Density-matrix bounds for the cyclopentadienyl anion (C₅H₅⁻) as the C1–H1 bond stretches, (8e, 8o)

The model geometry is planar D5h, with these bond lengths in Å: C1–C2, C1–C5, C2–C3, C3–C4, C4–C5 1.39; C1–H1, C2–H2, C3–H3, C4–H4, C5–H5 1.09. From there C1–H1 is set to r = 0.9, 1.09, 1.3, 1.6, 1.9, 2.2 and 2.7 Å, the pieces moving rigidly. At each point H is the Coulomb Hamiltonian of 8 electrons in the 8 natural orbitals of a ¹A₁ CASSCF/6-31G solution, with 14 inner orbitals (7 a₁, 1 a₂, 1 b₁, 5 b₂) kept full. This finite model is defined by its integrals in double precision, and its lower bounds say nothing about the continuum.

Orbitals at 1.09 Å (C2v labels; main atomic weights):
1 (a₁): σ(C1–C2, C1–C5); C2/C5 2p 43%, C1 2s 37%
2 (b₂): σ(C1–C2, C1–C5); C1 2p 49%, C2/C5 2p 39%
3 (a₁): σ(C1–H1); H1 1s 47%, C1 2p 42%
4 (b₁): π(C1–C2, C1–C5); C1 2p 59%, C2/C5 2p 33%
5 (b₁): π*(C1–C2, C1–C5); C2/C5 2p 44%, C1 2p 37%, non-valence 14%
6 (a₁): σ*(C1–H1); H1 1s 47%, C1 2s 28%
7 (b₂): σ*(C1–C2, C1–C5); C1 2p 42%, C2/C5 2p 28%
8 (a₁): σ*(C1–C2, C1–C5); C1 2p 25%, C2/C5 2p 24%, C1 2s 21%

E(r) is H's lowest singlet eigenvalue, in millihartree (mEh) from −192.112 hartree. The correlation energy will mean its depth below the restricted Hartree–Fock solution of H that is reached from Φ, the closed-shell determinant of these orbitals with most weight in that state. How do the lower bounds hold up along this path, and do MP2 or coupled cluster fall below them?

Energy bounds are rounded outwards (lower ones down, upper ones up), and MP2, CCSD and CCSD(T) energies towards E. The bounds' gaps, and the percentages that follow, come from the printed numbers.

⟨H⟩ is linear in the one- and two-electron density matrices (the moments), so its minimum under conditions that every state obeys is a lower bound, here certified in interval arithmetic. The minimizing moments are called the optimum. With annihilators a, occupations n = a†a and their total N, ⟨B†B⟩ ≥ 0 for any linear combination B of monomials aa (D), a†a† (Q) or a†a (G). For aaa (T1) or a†aa (T2), the three-electron terms cancel in ⟨B†B + BB†⟩ ≥ 0. The moments are spin-invariant, and obey the sum rules ⟨X(N − 8)⟩ = ⟨XS_z⟩ = 0 for X = 1 or a†a.

Full CI gives the trial state Ψ (¹A₁), which is numerically exact, so the gaps below are the lower bounds' own slack.
r | natural occupations | weight of Φ | correlation energy | E ≤
0.9 Å | 1.99 1.99 1.98 1.97 0.03 0.02 0.02 0.01 | 0.96 | 79.3 | −48.956
1.09 Å | 1.99 1.98 1.98 1.97 0.03 0.02 0.02 0.02 | 0.96 | 84.7 | −85.341
1.3 Å | 1.98 1.98 1.97 1.96 0.04 0.03 0.02 0.02 | 0.95 | 91.6 | −69.404
1.6 Å | 1.98 1.98 1.96 1.93 0.08 0.04 0.02 0.02 | 0.93 | 103 | −24.091
1.9 Å | 1.98 1.98 1.96 1.86 0.14 0.04 0.02 0.02 | 0.90 | 117 | 17.152
2.2 Å | 1.98 1.98 1.96 1.76 0.24 0.04 0.02 0.02 | 0.85 | 133 | 47.741
2.7 Å | 1.98 1.98 1.96 1.53 0.47 0.04 0.02 0.02 | 0.73 | 167 | 76.924

Lower bounds, with each gap as a share of the correlation energy:
r | DQ | DQG | DQG+T1 | DQG+T1+T2
0.9 Å | −474 (536%) | −59.78 (14%) | −51.88 (3.7%) | −49.203 (0.31%)
1.09 Å | −533 (529%) | −97.60 (14%) | −88.57 (3.8%) | −85.636 (0.35%)
1.3 Å | −537 (510%) | −82.60 (14%) | −72.97 (3.9%) | −69.751 (0.38%)
1.6 Å | −507 (469%) | −38.14 (14%) | −28.26 (4.0%) | −24.496 (0.39%)
1.9 Å | −470 (416%) | 2.38 (13%) | 12.33 (4.1%) | 16.709 (0.38%)
2.2 Å | −457 (380%) | 32.34 (12%) | 42.32 (4.1%) | 47.279 (0.35%)
2.7 Å | −465 (325%) | 60.91 (9.6%) | 71.10 (3.5%) | 76.461 (0.28%)
mean seconds | 0.09 | 0.2 | 0.4 | 2.2

Next is the DQG optimum, uncertified. An eigenvalue is the least value of a condition's mean square over B with coefficients of norm 1 (– if above −10⁻⁵).
r | DQG gap | largest difference from Ψ's occupations | T1 eigenvalue | T2 eigenvalue | gap closed by T1
0.9 Å | 10.824 | 0.0047 | −0.0057 | −0.0091 | 73%
1.09 Å | 12.259 | 0.0053 | −0.0070 | −0.011 | 74%
1.3 Å | 13.196 | 0.0066 | −0.0081 | −0.012 | 73%
1.6 Å | 14.049 | 0.0087 | −0.0086 | −0.013 | 70%
1.9 Å | 14.772 | 0.012 | −0.0088 | −0.013 | 67%
2.2 Å | 15.401 | 0.016 | −0.0097 | −0.013 | 65%
2.7 Å | 16.014 | 0.021 | −0.011 | −0.014 | 64%

At 1.09 Å, Ψ has the leading weights |22220000⟩ 0.958, |22202000⟩ 0.0082, |22020200⟩ 0.0066 (digits are occupations of that point's natural orbitals, in order). The DQG optimum violates T1, for example on orbitals 3 [σ(C1–H1)], 4 [π(C1–C2, C1–C5)], 5 [π*(C1–C2, C1–C5)] and 6 [σ*(C1–H1)]. Take B₁ = a₅↑a₃↓a₃↑ and B₂ = a₆↑a₄↑a₃↓ (braces are anticommutators).
rounded mean of | Ψ | DQG
{B₁†, B₁} = n₃↑n₃↓n₅↑ + (1−n₃↑)(1−n₃↓)(1−n₅↑) = 1 − n₃↑ − n₃↓ − n₅↑ + n₃↑n₃↓ + n₃↑n₅↑ + n₃↓n₅↑ | 0.0215 | 0.0224
{B₂†, B₂} = n₃↓n₄↑n₆↑ + (1−n₃↓)(1−n₄↑)(1−n₆↑) | 0.0037 | 0.0005
{B₁†, B₂} = −[n₃↓ + (1−n₃↓)]a†₃↑a†₅↑a₆↑a₄↑ = −a†₃↑a†₅↑a₆↑a₄↑ | −0.0069 | −0.0070
In the last column the cross term's size exceeds the Cauchy–Schwarz limit √(0.0224×0.0005) = 0.0033. For B = B₁ + 3B₂, ⟨B†B + BB†⟩ = 0.0224 + 9×0.0005 − 6×0.0070 = −0.0151, against 0.0134 in Ψ. Alone, this 2×2 block gives E ≥ −97.49, closing 0.9% of the gap.

That optimum also violates T2, for example on orbitals 1 [σ(C1–C2, C1–C5)], 3 [σ(C1–H1)], 6 [σ*(C1–H1)] and 8 [σ*(C1–C2, C1–C5)]. Take B₁ = a†₆↓a₃↑a₁↑, B₂ = a†₃↓a₆↑a₁↑ and B₃ = a†₃↓a₈↑a₃↑.
rounded mean of | Ψ | DQG
{B₁†, B₁} = n₁↑n₃↑(1−n₆↓) + (1−n₁↑)(1−n₃↑)n₆↓ = n₆↓ + n₁↑n₃↑ − n₁↑n₆↓ − n₃↑n₆↓ | 0.9797 | 0.9863
{B₂†, B₂} = n₁↑(1−n₃↓)n₆↑ + (1−n₁↑)n₃↓(1−n₆↑) | 0.0132 | 0.0100
{B₃†, B₃} = n₃↑(1−n₃↓)n₈↑ + (1−n₃↑)n₃↓(1−n₈↑) | 0.0025 | 0.0016
{B₁†, B₂} = −[n₁↑ + (1−n₁↑)]a†₃↑a†₃↓a₆↓a₆↑ = −a†₃↑a†₃↓a₆↓a₆↑ | 0.0821 | 0.0969
{B₁†, B₃} = −[n₃↑ + (1−n₃↑)]a†₁↑a†₃↓a₈↑a₆↓ = −a†₁↑a†₃↓a₈↑a₆↓ | −0.0117 | −0.0080
{B₂†, B₃} = [(1−n₃↓) + n₃↓]a†₁↑a†₆↑a₈↑a₃↑ = a†₁↑a†₆↑a₈↑a₃↑ | −0.0036 | −0.0036
For B = B₁ − 8B₂ − 7B₃, the last column gives ⟨B†B + BB†⟩ = 0.9863 + 64×0.0100 + 49×0.0016 − 16×0.0969 + 14×0.0080 − 112×0.0036 = −0.1369, against 0.3940 in Ψ. Alone, this 3×3 block gives E ≥ −97.50, closing 0.8% of the gap.

At 2.7 Å, where the DQG gap is largest in mEh, Ψ has the leading weights |22220000⟩ 0.735, |22202000⟩ 0.223, |22020200⟩ 0.0079. The DQG optimum violates T2, for example on orbitals 3 [π(C1–C2, C1–C5)], 4 [σ(C1–H1)], 5 [σ*(C1–H1)] and 6 [π*(C1–C2, C1–C5)]. Take B₁ = a†₄↓a₅↓a₃↑ and B₂ = a†₄↓a₆↓a₄↑.
rounded mean of | Ψ | DQG
{B₁†, B₁} = n₃↑(1−n₄↓)n₅↓ + (1−n₃↑)n₄↓(1−n₅↓) = n₄↓ − n₃↑n₄↓ + n₃↑n₅↓ − n₄↓n₅↓ | 0.240 | 0.240
{B₂†, B₂} = n₄↑(1−n₄↓)n₆↓ + (1−n₄↑)n₄↓(1−n₆↓) | 0.004 | 0.002
{B₁†, B₂} = [(1−n₄↓) + n₄↓]a†₃↑a†₅↓a₆↓a₄↑ = a†₃↑a†₅↓a₆↓a₄↑ | −0.023 | −0.037
In the last column the cross term's size exceeds the Cauchy–Schwarz limit √(0.240×0.002) = 0.022. For B = B₁ + 5B₂, ⟨B†B + BB†⟩ = 0.240 + 25×0.002 − 10×0.037 = −0.080, against 0.110 in Ψ. Alone, this 2×2 block gives E ≥ 61.02, closing 0.7% of the gap.

That optimum also violates T1, for example on orbitals 3 [π(C1–C2, C1–C5)] and 6 [π*(C1–C2, C1–C5)]. For B = a₆↑a₃↓a₃↑, {B†, B} = n₃↑n₃↓n₆↑ + (1−n₃↑)(1−n₃↓)(1−n₆↑) = 1 − n₃↑ − n₃↓ − n₆↑ + n₃↑n₃↓ + n₃↑n₆↑ + n₃↓n₆↑ has the mean 0.001 in Ψ, but −0.003 in that optimum. Alone, this inequality gives E ≥ 61.00, closing 0.6% of the gap.

MP2, CCSD (iterated from the CISD amplitudes) and CCSD(T) are floating-point values for the same H, on the restricted Hartree–Fock solution that Φ relaxes to. A value below a lower bound is marked with the first rung that shows it. Unmarked values lie above E.
r | HOMO–LUMO gap (hartree) | MP2 | CCSD | CCSD(T)
0.9 Å | 0.79 | −38.3 | −48.40 | −48.73
1.09 Å | 0.79 | −73.0 | −84.70 | −85.09
1.3 Å | 0.77 | −54.6 | −68.64 | −69.11
1.6 Å | 0.60 | −4.4 | −23.07 | −23.71
1.9 Å | 0.50 | 43.4 | 18.59 | 17.58
2.2 Å | 0.44 | 82.3 | 49.8 | 48.02
2.7 Å | 0.32 | 128.1 | 80.2 | 75.28 < DQG+T1+T2
CCSD(T) is below this H's exact energy at 2.7 Å, by at least 76.461 − 75.28 = 1.181 mEh (0.71% of the correlation energy).

One point's lower bound and another's upper bound enclose E(2.7 Å) − E(1.09 Å), which the trial energies put at 162.265.
conditions | at least | at most | width over that
DQG | 60.91 − (−85.341) = 146.251 | 76.924 − (−97.60) = 174.524 | 17%
DQG+T1 | 71.10 − (−85.341) = 156.441 | 76.924 − (−88.57) = 165.494 | 5.6%
DQG+T1+T2 | 76.461 − (−85.341) = 161.802 | 76.924 − (−85.636) = 162.56 | 0.47%
DQG proves that 1.09 Å is the lowest of these points in this orbital space, whereas DQ cannot rule out 0.9 Å, 1.3 Å, 1.6 Å, 1.9 Å, 2.2 Å or 2.7 Å.